Five impenetrable particles of unequal masses

Point particles of masses 3, 2, 3, 6 and 6 keep that order in a hard box of length 1. H = −Σ(1/mᵢ)∂ᵢ², and ψ vanishes at every contact, so this is a billiard in a 5-simplex. Bound its ground energy E, in units of π².

Bounds are rounded outwards (lower ones down, upper ones up). Percentages come from the printed bounds.

Equal masses m are free fermions with E = 55/m, and adding mass lowers E, so 55/6 ≤ E ≤ 55/2.

Let s₀, …, s₅ be the gaps. Their product φ is positive, and its local energy Hφ/φ, whose minimum is a lower bound (Barta), is 2/(3s₀s₁) + 1/(s₁s₂) + 2/(3s₂s₃) + 1/(3s₃s₄) + 1/(3s₄s₅). Apply AM–GM with the weights (8, 7, 7, 4, 7)/33. The resulting monomial is least at s = (8, 15, 14, 11, 11, 7)/66, so π²E ≥ 8×33³/(7⁷·8⁸·11²²·14²¹·15¹⁵·21⁷·24¹²·42⁷)^(1/33), or E ≥ 9.577.

Dropping the kinetic energy of every (k + 1)-th particle turns it into a wall that may stand anywhere. A block between walls costs e/length², and by Hölder the blocks together cost at least (Σ∛e)³. Unequal blocks are triangles and tetrahedra, certified by finite elements. Their e and all cube roots are rounded down.

k | frozen particles | blocks' masses and e | cost
1 | 1, 3, 5 | (2) 1/2; (6) 1/6 | (0.793 + 0.550)³ ≥ 2.422
1 | 2, 4 | (3) 1/3; (3) 1/3; (6) 1/6 | (0.693 + 0.693 + 0.550)³ ≥ 7.256
2 | 1, 4 | (2, 3) 2.062; (6) 1/6 | (1.272 + 0.550)³ ≥ 6.048
2 | 2, 5 | (3) 1/3; (3, 6) 1.214 | (0.693 + 1.066)³ ≥ 5.442
2 | 3 | (3, 2) 2.062; (6, 6) 5/6 | (1.272 + 0.941)³ ≥ 10.83
3 | 1, 5 | (2, 3, 6) 4.415 | (1.640)³ ≥ 4.410
3 | 2 | (3) 1/3; (3, 6, 6) 3.054 | (0.693 + 1.450)³ ≥ 9.841
3 | 3 | (3, 2) 2.062; (6, 6) 5/6 | (1.272 + 0.941)³ ≥ 10.83
3 | 4 | (3, 2, 3) 5.325; (6) 1/6 | (1.746 + 0.550)³ ≥ 12.10

Each particle moves in k of its k + 1 rows, so E ≥ 2.422 + 7.256 ≥ 9.678, E ≥ (6.048 + 5.442 + 10.83)/2 ≥ 11.16 and E ≥ (4.410 + 9.841 + 10.83 + 12.10)/3 ≥ 12.39. From above, try Πsᵃ, with a power a for each gap.

gap | adjacent Σ1/m | a | Σ(1/m)/(2a − 1) | mean s
s₀ | 1/3 | 5/4 | 2/9 | 3.5/23 = 0.152
s₁ | 1/3 + 1/2 = 5/6 | 7/4 | 1/3 | 4.5/23 = 0.196
s₂ | 1/2 + 1/3 = 5/6 | 7/4 | 1/3 | 4.5/23 = 0.196
s₃ | 1/3 + 1/6 = 1/2 | 3/2 | 1/4 | 4/23 = 0.174
s₄ | 1/6 + 1/6 = 1/3 | 5/4 | 2/9 | 3.5/23 = 0.152
s₅ | 1/6 | 1 | 1/6 | 3/23 = 0.130

With Σ(2a + 1) = 23 and the fourth column's sum, Dirichlet's integral gives π²E ≤ 22×21×(55/36)/4. A polynomial factor improves on it:

degree | terms | E ≤ | excess over 12.39 | time
0 | 1 | 17.88 | 44% | 5 ms
1 | 6 | 17.79 | 44% | 5 ms
2 | 21 | 16.55 | 34% | 6 ms
3 | 56 | 16.20 | 31% | 10 ms

So 12.39 ≤ E ≤ 16.20, where the lower bound is that of k = 3. The last trial state has the mean gaps (0.150, 0.205, 0.205, 0.173, 0.148, 0.119).